Which operators carry a lower bound: two N–N σ bonds of the molecule C=NN(C)N with its C1–N2–N3–N5 dihedral at 180°

The molecule C₂H₇N₃ (SMILES C=NN(C)N, with its heavy atoms numbered from the left), turned about its N2–N3 bond so that the dihedral C1–N2–N3–N5 is 180° (from 13°). Bond lengths in Å: N2–N3 1.32; N3–N5 1.41. We keep 4 electrons in 4 delocalized RHF/6-31G orbitals, named by their main parts, and freeze the other 36. Filled in the mean field: 1 = σ(N2–N3) + σ(N3–N5), 2 = σ(N2–N3) − σ(N3–N5). Empty: 3 = σ*(N3–N5) − σ*(N2–N3), 4 = σ*(N3–N5) + σ*(N2–N3).

Let a_p and b_p remove an up and a down electron from orbital p, and E_pq = a_p†a_q + b_p†b_q. Then H = Σ h_pq E_pq + ½ Σ (pq|rs) (E_pq E_rs − δ_qr E_ps) is defined by these rounded integrals, with h_pq = h_qp and (pq|rs) = (qp|rs) = (rs|pq). Any others are set to zero. That can drop small repulsion integrals. With that and the rounding, this H is only a model of the active space. Energies are in millihartree.
h11 = −2808, h22 = −2445, h33 = −1589, h44 = −1460, h12 = −9, h13 = −231, h14 = 120, h23 = 157, h24 = 150, h34 = 32
(11|11) = 702, (11|22) = 569, (11|33) = 571, (11|44) = 642, (22|22) = 615, (22|33) = 602, (22|44) = 556, (33|33) = 662, (33|44) = 527, (44|44) = 694
(12|12) = 138, (13|13) = 102, (14|14) = 97, (23|23) = 123, (24|24) = 104, (34|34) = 81
(11|12) = 61, (11|13) = 89, (11|14) = −29, (11|23) = −85, (11|24) = −32, (11|34) = −63, (22|12) = −53, (22|13) = 41, (22|14) = −36, (22|23) = −7, (22|24) = −51, (22|34) = 41, (33|12) = −86, (33|13) = 65, (33|14) = −57, (33|23) = 20, (33|24) = −34, (33|34) = 49, (44|12) = 89, (44|13) = 52, (44|14) = −8, (44|23) = −101, (44|24) = −55, (44|34) = −55
(12|13) = −21, (12|14) = 34, (12|23) = −60, (12|24) = 20, (12|34) = −83, (13|14) = −53, (13|23) = −60, (13|24) = −66, (13|34) = −5, (14|23) = −25, (14|24) = 66, (14|34) = −34, (23|24) = 41, (23|34) = 51, (24|34) = −34

E₀ is the lowest energy of this finite-basis H for 4 electrons with total spin 0. ⟨H⟩ is linear in the moments γ_pq = ⟨E_pq⟩ and Γ(pq|rs) = ⟨E_pq E_rs⟩ − δ_qr γ_ps, the spin-free one- and two-electron reduced density matrices (RDMs). As H is real, we can take the state to be real, with γ_pq = γ_qp and Γ(pq|rs) = Γ(rs|pq) = Γ(qp|sr). Minimizing ⟨H⟩ over all values of the moments that meet a chosen set of necessary conditions is a semidefinite program, and gives a lower bound (the variational 2-RDM method, or bootstrap).

Our operators are the excitations E_pq, the triplet excitations M_pq = √6 b_p†a_q, the singlet pairs S_pq = b_q a_p + b_p a_q, the triplet pairs T_pq = √6 a_q a_p, the hole pairs S† and T†, and c_p = √2 a_p and c†. The square roots only clear fractions. Averaging a state over all directions of its spin leaves γ and Γ unchanged, so we always do so, for trial states too. Then γ and Γ determine the averages of our operators' products. Normal ordering gives
⟨E_pq†E_rs⟩ = δ_pr γ_qs + Γ(qp|rs)
⟨M_pq†M_rs⟩ = 3δ_pr γ_qs − Γ(qp|rs) − 2Γ(qs|rp)
⟨S_pq†S_rs⟩ = Γ(pr|qs) + Γ(ps|qr)
⟨T_pq†T_rs⟩ = Γ(pr|qs) − Γ(ps|qr)
For holes, add 2δ_pq w_rs + 2δ_rs w_pq − δ_ps w_rq − δ_rq w_ps to each Γ(pq|rs), where w = δ − γ.

The N-representability conditions that we impose are:
- Sum rules, two for the number of electrons and one for the total spin: R = Σ γ_pp − 4, R_pq = Σ_r Γ(pq|rr) − 3γ_pq and V_pq = Σ_r Γ(pr|rq) are zero.
- Box bounds: 0 ≤ γ_pp ≤ 2, 0 ≤ Γ(pp|qq) ≤ 4, and any other γ is within ±1 and Γ within ±2.
- ⟨A†A⟩ ≥ 0 for each single operator A above.
- The square O†O has ⟨O†O⟩ ≥ 0 for every real combination O of the operators in a chosen basis, so that their moment matrix ⟨A†B⟩ is positive semidefinite. It has a block for each type of operator, and the constant 1 counts as type E. Complete blocks give the P (S, T), Q (S†, T†) and G (E, M) conditions.

This H is small enough to diagonalize, so we do that first. To make a trial state, we take the main kets of the exact lowest state, and optimize and round their amplitudes. This trial state, which we don't normalize, gives an upper bound. In its kets, pq creates the singlet pair a_p†b_q† + a_q†b_p†, and pp creates a_p†b_p†.
ψ = 200|11 22⟩ − 13|11 33⟩ − 9|11 44⟩ − 8|22 33⟩ − 7|22 44⟩ − 6|12 33⟩ + 6|12 44⟩ − 5|12 34⟩ − 4|11 34⟩ + 4|22 34⟩ − 2|14 23⟩
Its energy is U ≈ −7225.813, and its correlation energy, counted from its first ket, is 37. The orbitals hold 1.99, 1.98, 0.02 and 0.01 electrons. By the gap we mean U minus the lower bound, and by a gain or loss a rise or fall of the lower bound. We also use E₀ to judge our progress and decide when to stop.

We start with all 73 operators in the basis. The bound is then −7226.980, and the gap is 1.167. Adding the T1 and T2 conditions as well, ⟨O†O + OO†⟩ ≥ 0 for every cubic O, would leave 0.421. The question is which of our operators the bound needs, if we let the gap grow to a limit of about 6.2. Choices are made before rounding, and ties or very near ties are broken arbitrarily. Gains, losses and computed bounds follow from the rounded gaps, so a very small gain or loss shows as zero. Moments, matrix entries, weights and other diagnostics are each rounded from unrounded values, so they can disagree in the last digits, or show as zero when small. Numbers are computed in floating point unless they are called proved. Proved bounds are rounded outwards, and the windows between them come from the printed numbers, as do percentages. By the minimizer we mean the optimal moments, taken near their analytic centre if they aren't unique.

Leaving aside the smallest blocks:
block | operators | gap without it | gap with no other block
E | 17 | 36.7 | 45.8
M | 16 | 3.75 | 68.5
S | 10 | 2.102 | 1468
S† | 10 | 2.092 | 1331
T | 6 | 1.167 | 9833
T† | 6 | 1.167 | 9833

The dual solution is a certificate: it writes ⟨H⟩ as the bound plus nonnegative terms, such as weighted squares. A term's slack is its value in ψ, so the slacks add up to the gap and show where the bound, or ψ, falls short. In a tight certificate, an operator's square can therefore have a large weight only if the operator nearly annihilates ψ. A certificate's split into squares isn't unique, so squares that we quote in different places can come from different splits.

These are some of the certificate's main squares:
weight | operator | slack
382 | E23 − 0.37 E13 − 0.36 E14 + 0.18 E24 + … | 0.09
277 | E24 + 0.86 E14 − 0.5 E13 + 0.09 E42 + … | 0.17
254 | E12 − 0.86 E34 − 0.74 E33 + 1.14 + … | 0.28
68 | M14 + 0.8 M24 − 0.63 M13 + 0.52 M33 + … | 0.17
51 | S22† − 0.67 S12† + 0.58 S11† + 0.18 S13† + … | 0.06
36 | M33 − 0.91 M23 + 0.89 M22 − 0.63 M12 + … | 0.18
Since E23 takes an electron from the nearly empty orbital 3, it nearly annihilates ψ, and its square averages to only 0.011 there.
To see why E24 and E42 go together, note that E24|11 44⟩ = E42|11 22⟩. These kets have amplitudes −9 and 200 in ψ, so they cancel in E24 + 0.045 E42. Its square averages to 0.0050 in ψ, against 0.0090 for E24 alone.
Since E12 puts an electron into the nearly full orbital 1, it nearly annihilates ψ, and its square averages to only 0.017 there.

We first remove the whole of blocks T, c and c†, which leaves a gap of 1.167. We then try removing each operator in turn, and drop E11, M44, T12† and T34†, which add little. That leaves a gap of 1.167. From here we remove one operator at a time. Removing an operator is like adding an infinite ε to its diagonal entry in the moment matrix. As ε grows, the bound falls at the rate Z, the operator's diagonal entry in the certificate's Gram matrix. But Z shrinks as other operators take over, at first over the range r = −Z/(dZ/dε). So Zr is a rough guide to the loss. It is usually too low, and far too low if the others can't take over fully. One extra solve gives Z and r for every operator, from the interior-point solver's Hessian on the central path at a barrier weight of gap/200. The first time, we try every removal by solving again. After that we try the four with the least Zr, five at random, and those that lost least when last tried. We take the one that loses least, and the tables show it with a random sample of the others that we tried.

Next we remove S14†, which leaves a gap of 1.178.

With 54 operators left, the gap is 1.178. We try 10 removals, and show 8.
operator | Z | r | Zr | loss
M11 | 13 | 0.0028 | 0.036 | 0.050
M22 | 46 | 0.0036 | 0.17 | 0.201
S12 | 0.26 | 0.13 | 0.034 | 0.020
S23 | 8.5 | 0.0027 | 0.023 | 0.042
S34 | 22 | 0.0010 | 0.022 | 0.015
S13† | 7.1 | 0.0026 | 0.018 | 0.040
S22† | 48 | 0.0020 | 0.10 | 0.378
S24† | 3.6 | 0.0049 | 0.018 | 0.039
We remove S34. That makes the constant matter more: its loss rises from 0.565 to 0.787.
The new minimizer has Γ(34|44) = −0.0009 (−0.0020 in ψ; coefficient −110 in ⟨H⟩, counting every term with this moment) and Γ(34|43) = 0.0012 (0.0029 in ψ; coefficient 81 in ⟨H⟩). For A = S34, B = S44, C = S12 and D = S11,
⟨A†A⟩ = Γ(33|44) + Γ(34|43) = 0.00733
⟨A†B⟩ = 2Γ(34|44) = −0.00172, ⟨B†B⟩ = 2Γ(44|44) = 0.02318
⟨A†C⟩ = Γ(13|24) + Γ(14|23) = 0.0776, ⟨B†C⟩ = 2Γ(14|24) = −0.1026, ⟨C†C⟩ = Γ(11|22) + Γ(12|21) = 1.976
⟨A†D⟩ = 2Γ(13|14) = 0.0776, ⟨B†D⟩ = 2Γ(14|14) = −0.1712, ⟨C†D⟩ = 2Γ(11|12) = 0.006, ⟨D†D⟩ = 2Γ(11|11) = 3.96
So O = A − 0.53B − 0.07C − 0.04D has ⟨O†O⟩ = −0.00023, against 0.00020 in ψ.

Next we remove these, with the gap after each: S12 → 1.201; S23† → 1.220.

With 51 operators left, the gap is 1.220. We try 11 removals, and show 7.
operator | Z | r | Zr | loss
E34 | 179 | 0.018 | 3.2 | 1.370
M14 | 62 | 0.0064 | 0.40 | 0.274
S14 | 8.2 | 0.0031 | 0.025 | 0.046
S22 | 0.27 | 1.7 | 0.46 | 0.847
S23 | 10 | 0.0028 | 0.028 | 0.051
S12† | 55 | 0.0010 | 0.055 | 0.037
T14† | 30 | 0.0022 | 0.066 | 0.166
We remove S12†. That makes the constant matter more: its loss rises from 0.785 to 1.81.
The new minimizer has Γ(12|22) = 0 (−0.0013 in ψ; coefficient −106 in ⟨H⟩). For A = S12†, B = S22†, C = S33† and D = S34†,
⟨A†A⟩ = 2 − γ11 − γ22 + Γ(11|22) + Γ(12|21) = 0.0080
⟨A†B⟩ = −2γ12 + 2Γ(12|22) = −0.0048, ⟨B†B⟩ = 4 − 4γ22 + 2Γ(22|22) = 0.0319
⟨A†C⟩ = 2Γ(13|23) = 0.1151, ⟨B†C⟩ = 2Γ(23|23) = −0.261, ⟨C†C⟩ = 4 − 4γ33 + 2Γ(33|33) = 3.96
⟨A†D⟩ = Γ(13|24) + Γ(14|23) = 0.0758, ⟨B†D⟩ = 2Γ(23|24) = −0.084, ⟨C†D⟩ = −2γ34 + 2Γ(33|34) = 0.00, ⟨D†D⟩ = 2 − γ33 − γ44 + Γ(33|44) + Γ(34|43) = 1.97
So O = A − 0.5B − 0.06C − 0.06D has ⟨O†O⟩ = −0.0015, against 0.00037 in ψ.

Next we remove these, with the gap after each: S34† → 1.258; S13† → 1.305.

With 48 operators left, the gap is 1.305. We try 8 removals.
operator | Z | r | Zr | loss
E14 | 302 | 0.015 | 4.5 | 1.602
E43 | 12 | 0.0079 | 0.095 | 0.229
M11 | 12 | 0.0030 | 0.036 | 0.104
M31 | 0.50 | 3.6 | 1.8 | 3.86
M42 | 0.50 | 3.5 | 1.8 | 4.01
S14 | 11 | 0.0029 | 0.032 | 0.057
S23 | 12 | 0.0027 | 0.032 | 0.059
S24† | 1.8 | 0.010 | 0.018 | 0.024
We remove S24†.

Next we remove these, with the gap after each: S14 → 1.395; S23 → 1.492; M11 → 1.595.

With 44 operators left, the gap is 1.595. We try 8 removals.
operator | Z | r | Zr | loss
1 | 395 | 0.0019 | 0.75 | 1.77
E31 | 3.2 | 1.7 | 5.4 | 9.92
E43 | 10 | 0.0054 | 0.054 | 0.184
M14 | 63 | 0.025 | 1.6 | 5.49
M22 | 14 | 0.0075 | 0.11 | 0.125
S13 | 7.0 | 0.0075 | 0.053 | 0.109
S24 | 18 | 0.0044 | 0.079 | 0.113
T14† | 52 | 0.0011 | 0.057 | 0.450
We remove S13.
The new minimizer has Γ(22|44) = 0.005 (0.012 in ψ) and Γ(14|32) = 0.005 (0.001 in ψ; coefficient −50 in ⟨H⟩). For A = S24 and B = S13,
⟨A†A⟩ = Γ(22|44) + Γ(24|42) = 0.0017
⟨A†B⟩ = Γ(12|34) + Γ(14|32) = 0.0086, ⟨B†B⟩ = Γ(11|33) + Γ(13|31) = 0.008
So O = A − 0.7B has ⟨O†O⟩ = −0.0064, against 0.0076 in ψ.

With 43 operators left, the gap is 1.704. We try 10 removals, and show 7.
operator | Z | r | Zr | loss
E12 | 226 | 0.0064 | 1.4 | 2.12
E22 | 98 | 0.0072 | 0.71 | 1.69
M23 | 73 | 0.033 | 2.4 | 3.07
S22 | 0.32 | 1.4 | 0.45 | 0.799
S24 | 6.3 | 0.0039 | 0.025 | 0.026
T14† | 56 | 0.0013 | 0.073 | 0.418
T24† | 46 | 0.0068 | 0.31 | 0.763
We remove S24.

With 42 operators left, the gap is 1.730. We try 9 removals, and show 8.
operator | Z | r | Zr | loss
E13 | 288 | 0.040 | 12 | 9.25
E23 | 370 | 0.062 | 23 | 2.86
E43 | 13 | 0.0050 | 0.065 | 0.214
M12 | 12 | 0.0071 | 0.085 | 0.104
M22 | 14 | 0.0062 | 0.087 | 0.094
M33 | 24 | 0.0061 | 0.15 | 0.198
S22† | 19 | 0.011 | 0.21 | 0.550
T14† | 56 | 0.0013 | 0.073 | 0.435
We remove M22. That makes T14† matter more: its loss rises from 0.435 to 1.165.
The new minimizer has Γ(33|44) = 0.013 (0.003 in ψ) and Γ(23|32) = −0.0054 (−0.0075 in ψ; coefficient 123 in ⟨H⟩). For A = M22, B = M33, C = M34 and D = M43,
⟨A†A⟩ = 3γ22 − 3Γ(22|22) = 0
⟨A†B⟩ = −Γ(22|33) − 2Γ(23|32) = −0.0012, ⟨B†B⟩ = 3γ33 − 3Γ(33|33) = 0.0050
⟨A†C⟩ = −Γ(22|34) − 2Γ(23|42) = −0.0018, ⟨B†C⟩ = 3γ34 − 3Γ(33|34) = −0.0008, ⟨C†C⟩ = 3γ44 − 2Γ(33|44) − Γ(34|43) = 0.025
⟨A†D⟩ = −Γ(22|34) − 2Γ(23|42) = −0.0018, ⟨B†D⟩ = −3Γ(33|34) = −0.0062, ⟨C†D⟩ = −3Γ(34|34) = −0.0255, ⟨D†D⟩ = 3γ33 − 2Γ(33|44) − Γ(34|43) = 0.040
So O = A + 0.6B + 0.5C + 0.4D has ⟨O†O⟩ = −0.0039, against 0.016 in ψ.

With 41 operators left, the gap is 1.824. We try 8 removals, and show 7.
operator | Z | r | Zr | loss
E21 | 16 | 0.0057 | 0.091 | 0.543
E31 | 3.2 | 1.8 | 5.8 | 10.59
M12 | 3.1 | 0.014 | 0.043 | 0.074
M21 | 2.8 | 0.021 | 0.059 | 0.083
M33 | 9.0 | 0.010 | 0.090 | 0.121
S33 | 22 | 0.014 | 0.31 | 0.800
S44 | 21 | 0.017 | 0.36 | 0.798
We remove M12.
The new minimizer has Γ(33|44) = 0.015 (0.003 in ψ) and Γ(12|43) = 0.005 (0.011 in ψ; coefficient −166 in ⟨H⟩). For A = M34, B = M12, C = M43 and D = M21,
⟨A†A⟩ = 3γ44 − 2Γ(33|44) − Γ(34|43) = 0.0214
⟨A†B⟩ = −Γ(12|43) − 2Γ(13|42) = 0.0168, ⟨B†B⟩ = 3γ22 − 2Γ(11|22) − Γ(12|21) = 0.0231
⟨A†C⟩ = −3Γ(34|34) = −0.0265, ⟨B†C⟩ = −Γ(12|34) − 2Γ(14|32) = −0.0139, ⟨C†C⟩ = 3γ33 − 2Γ(33|44) − Γ(34|43) = 0.0377
⟨A†D⟩ = −Γ(12|34) − 2Γ(14|32) = −0.0139, ⟨B†D⟩ = −3Γ(12|12) = −0.0265, ⟨C†D⟩ = −Γ(12|43) − 2Γ(13|42) = 0.0168, ⟨D†D⟩ = 3γ11 − 2Γ(11|22) − Γ(12|21) = 0.036
So O = A − 0.9B + 0.6C − 0.5D has ⟨O†O⟩ = −0.0044, against 0.040 in ψ.

With 40 operators left, the gap is 1.898. We try 10 removals, and show 8.
operator | Z | r | Zr | loss
E13 | 293 | 0.042 | 12 | 13.02
E21 | 19 | 0.0052 | 0.10 | 0.509
E31 | 3.2 | 1.8 | 5.8 | 10.65
E44 | 14 | 0.014 | 0.20 | 84.3
M21 | 1.1 | 0.023 | 0.025 | 0.031
M34 | 5.0 | 0.016 | 0.080 | 0.119
S22† | 18 | 0.011 | 0.20 | 0.595
T24† | 62 | 0.042 | 2.6 | 2.57
We remove M21.

With 39 operators left, the gap is 1.929. We try 7 removals.
operator | Z | r | Zr | loss
E21 | 22 | 0.0057 | 0.13 | 9.09
E32 | 3.2 | 1.8 | 5.8 | 7.42
E41 | 1.9 | 1.8 | 3.4 | 6.04
M33 | 7.3 | 0.010 | 0.073 | 0.115
M34 | 5.7 | 0.019 | 0.11 | 0.144
M43 | 4.5 | 0.025 | 0.11 | 0.125
T24† | 62 | 0.042 | 2.6 | 2.59
We remove M33.
The new minimizer has Γ(33|44) = 0.013 (0.003 in ψ) and Γ(34|34) = 0.010 (0.005 in ψ; coefficient 81 in ⟨H⟩). For A = M33, B = M34 and C = M43,
⟨A†A⟩ = 3γ33 − 3Γ(33|33) = 0.003
⟨A†B⟩ = 3γ34 − 3Γ(33|34) = −0.005, ⟨B†B⟩ = 3γ44 − 2Γ(33|44) − Γ(34|43) = 0.025
⟨A†C⟩ = −3Γ(33|34) = −0.011, ⟨B†C⟩ = −3Γ(34|34) = −0.029, ⟨C†C⟩ = 3γ33 − 2Γ(33|44) − Γ(34|43) = 0.042
So O = A + 0.7B + 0.7C has ⟨O†O⟩ = −0.015, against 0.011 in ψ.

With 38 operators left, the gap is 2.044. We try 12 removals, and show 5.
operator | Z | r | Zr | loss
E24 | 312 | 0.048 | 15 | 26.01
M43 | 1.9 | 0.024 | 0.046 | 0.065
S11 | 0.23 | 1.7 | 0.39 | 0.587
T14† | 123 | 0.035 | 4.3 | 2.25
T23† | 117 | 0.035 | 4.1 | 1.97
We remove M43.
The new minimizer has Γ(33|44) = 0.013 (0.003 in ψ) and Γ(34|34) = 0.011 (0.005 in ψ; coefficient 81 in ⟨H⟩). For A = M34, B = M43 and C = M24,
⟨A†A⟩ = 3γ44 − 2Γ(33|44) − Γ(34|43) = 0.0239
⟨A†B⟩ = −3Γ(34|34) = −0.0324, ⟨B†B⟩ = 3γ33 − 2Γ(33|44) − Γ(34|43) = 0.0405
⟨A†C⟩ = −2Γ(23|44) − Γ(24|43) = −0.0006, ⟨B†C⟩ = −3Γ(24|34) = −0.006, ⟨C†C⟩ = 3γ44 − 2Γ(22|44) − Γ(24|42) = 0.035
So O = A + 0.8B + 0.2C has ⟨O†O⟩ = −0.0028, against 0.037 in ψ.

With 37 operators left, the gap is 2.109. We try 9 removals, and show 5.
operator | Z | r | Zr | loss
E31 | 3.3 | 1.9 | 6.3 | 11.96
M23 | 70 | 0.035 | 2.5 | 4.04
M32 | 0.64 | 3.4 | 2.2 | 3.50
M34 | 0.67 | 0.025 | 0.017 | 0.014
S33 | 17 | 0.011 | 0.19 | 0.617
We remove M34.

With 36 operators left, the gap is 2.123. We try 12 removals, and show 7.
operator | Z | r | Zr | loss
E21 | 33 | 0.0068 | 0.22 | 9.45
E33 | 94 | 0.10 | 9.4 | 125.9
E43 | 22 | 0.011 | 0.24 | 13.56
S11 | 0.21 | 1.4 | 0.29 | 0.520
S11† | 22 | 0.011 | 0.24 | 0.589
S22† | 19 | 0.010 | 0.19 | 0.641
S44† | 0.22 | 1.4 | 0.31 | 0.502
We remove S44†. That makes S22 matter more: its loss rises from 0.658 to 2.25.
The new minimizer has Γ(14|14) = −0.10 (−0.07 in ψ; coefficient 97 in ⟨H⟩) and Γ(13|13) = −0.106 (−0.079 in ψ; coefficient 102 in ⟨H⟩). For A = S11†, B = S22†, C = S33† and D = S44†,
⟨A†A⟩ = 4 − 4γ11 + 2Γ(11|11) = 0.017
⟨A†B⟩ = 2Γ(12|12) = 0.009, ⟨B†B⟩ = 4 − 4γ22 + 2Γ(22|22) = 0.030
⟨A†C⟩ = 2Γ(13|13) = −0.21, ⟨B†C⟩ = 2Γ(23|23) = −0.29, ⟨C†C⟩ = 4 − 4γ33 + 2Γ(33|33) = 3.95
⟨A†D⟩ = 2Γ(14|14) = −0.21, ⟨B†D⟩ = 2Γ(24|24) = −0.23, ⟨C†D⟩ = 2Γ(34|34) = 0.03, ⟨D†D⟩ = 4 − 4γ44 + 2Γ(44|44) = 3.96
So O = A + B + 0.1C + 0.1D has ⟨O†O⟩ = −0.043, against 0.0024 in ψ.

Next we remove S22†, which leaves a gap of 2.945.

With 34 operators left, the gap is 2.945. We try 12 removals, and show 5.
operator | Z | r | Zr | loss
1 | 323 | 0.0029 | 0.94 | 99.3
E43 | 28 | 0.012 | 0.34 | 12.78
S22 | 0.56 | 2.3 | 1.3 | 2.44
S33 | 28 | 0.020 | 0.56 | 1.65
S11† | 16 | 0.0073 | 0.12 | 0.05
We remove S11†.
The new minimizer has Γ(13|13) = −0.113 (−0.079 in ψ; coefficient 102 in ⟨H⟩). For A = S11† and B = S33†,
⟨A†A⟩ = 4 − 4γ11 + 2Γ(11|11) = 0.0085
⟨A†B⟩ = 2Γ(13|13) = −0.226, ⟨B†B⟩ = 4 − 4γ33 + 2Γ(33|33) = 3.95
So O = A + 0.06B has ⟨O†O⟩ = −0.0044, against 0.010 in ψ.

Next we remove these, with the gap after each: S33† → 3.00; S44 → 4.57; S11 → 5.71; S22 → 5.71; S33 → 5.71.

Every removal that we try now would take the gap past our limit, so we stop. A check of all the removals shows that the cheapest, of T13†, would raise it to 6.49. We end with these 28 operators, for which the bound is −7231.52 and the gap is 5.71:
Block E: all but E11
Block M: M13, M14, M23, M24, M31, M32, M41, M42
Block T†: all but T12† and T34†

Losses don't add. Two operators that can stand in for each other lose more together than the sum, and two that need each other lose less. We try a random 40 of the 316 pairs that share an orbital or a block. These are the three that lose most relative to the sum, the two that lose least, and three more at random:
A | B | without A | without B | without both
1 | E42 | 101.3 | 10.50 | 118.4
E23 | M32 | 70.3 | 7.48 | 290.2
E24 | E42 | 37.0 | 10.50 | 277.6
E31 | M13 | 10.32 | 11.43 | 210.5
E32 | E33 | 6.33 | 125.1 | 151.5
E41 | T14† | 4.79 | 1.81 | 5.96
M23 | M32 | 10.52 | 7.48 | 12.68
M24 | M42 | 11.44 | 5.75 | 14.43

For comparison, a greedy search upwards from an empty basis picks these, with the gap after each: S14, S23, S33 and S34 → 8153; S24 → 6531; S12 → 5589; S13 → 4468; S22 → 3541; S44 → 2405; S11 → 1468; M12 and M21 → 1129; M34 → 853; M11 → 606; M33 → 423; M14 → 276.8; M32 → 165.6; M13 → 117.1; M42 → 83.6; M23 → 65.1; E13 and E42 → 34.2; E31 → 30.7; M22 → 28.01; E14, E23, E32 and E41 → 20.50.

For a proof in whole numbers, we take the conditions that we chose, and leave out operators or split blocks wherever that loses little. We then search for whole numbers near their sum-of-squares certificate for 20⟨H⟩, by lattice reduction and simulated annealing, having found nothing good enough for 4⟨H⟩ or 10⟨H⟩. Each Gram matrix Z below is given by its lower triangle. It is positive semidefinite, since in Gaussian elimination every pivot is positive, and so Σ Z_AB ⟨A†B⟩ ≥ 0.

1: 10485
E23: −2784 7726
E14: 300 −2068 6603
E24: 679 1407 3666 6127
E13: 1900 −2733 −2825 −3434 5918
E22: −5240 1392 −150 −338 −944 2619
E12: 2629 −1122 683 362 −426 −1316 2519
E33: −3831 1894 −547 −54 −423 1916 −2132 2284
E34: −4144 945 −562 −668 −97 2072 −1382 1622 1963
E44: −1732 −301 394 −401 −761 864 771 −261 556 1224
E21: 1926 −1038 640 359 −388 −964 1380 −1404 −843 406 1060
E43: −2137 989 −645 −625 −95 1068 −883 1080 810 66 −704 709
E42: 0 242 413 656 −479 0 41 14 −55 −17 38 −50 74
E31: 187 −337 −342 −470 633 −93 −32 −57 −5 −56 −32 −3 −61 71
E32: −260 714 −36 275 −377 130 −85 168 73 −19 −78 75 39 −46 71
E41: −20 −31 532 370 −313 10 40 −13 −35 26 39 −41 43 −38 11 46
Pivots: 10485, 6987, 6029, 2936, 2666, 0.24, 1575, 87, 142, 16, 65, 63, 0.30, 0.26, 0.24, 0.27

M23: 1664
M14: −536 1537
M24: 402 994 1382
M13: −716 −749 −859 1293
M32: −172 45 −53 83 18
M41: 58 −146 −93 66 −5 14
M31: 79 69 83 −129 −9 −6 13
M42: −48 −86 −128 82 6 8 −8 12
Pivots: 1664, 1364, 360, 241, 0.09, 0.08, 0.07, 0.07

T13†: 2862
T14†: −1060 2679
T23†: −1352 −1308 2242
T24†: −1016 889 206 616
Pivots: 2862, 2286, 172, 40

Sum rules: −20890 R + 6624 R11 + 3436 R12 + 3714 R13 − 1160 R14 + 4767 R22 − 3400 R23 − 1280 R24 + 4484 R33 − 3420 R34 + 6556 R44 + 396 V11 − 996 V12 − 154 V13 − 1236 V22 + 76 V23 − 84 V24 − 177 V33 − 24 V34 − 875 V44
Subtract the averages of all these from 20⟨H⟩. For example, these coefficients of 20⟨H⟩ split as follows:
Γ(12|21): 2760 = 3579 (E) − 840 (sum rules) + 21 (remainder)
Γ(13|13): 2040 = 1266 (E) + 774 (M)
Γ(13|24): −2640 = −1898 (E) − 742 (M)
Γ(14|24): 2640 = 1566 (E) + 1074 (M)
Γ(23|23): 2460 = 1428 (E) + 1032 (M)
Γ(24|24): 2080 = 1312 (E) + 768 (M)
The remainder is −144439 − 33γ11 − 28γ22 + 28γ33 + 33γ44 − 11Γ(11|22) + 62Γ(11|33) + 83Γ(11|44) + 21Γ(12|21) + 79Γ(22|33) + 241Γ(22|44) + 29Γ(33|33) + 22Γ(33|44) + 35Γ(44|44), which by the box bounds is at least −144647.
So E₀ ≥ −144647/20. The computed bound was −7231.52, so this shorter proof gives up 0.83.

With the trial state, we have proved −7232.35 ≤ E₀ ≤ −7225.81, a window of 6.54, or 18% of ψ's correlation energy. Our earlier diagonalization gave E₀ ≈ −7226.23, so the lower bound is off by 6.12 and the upper by 0.42.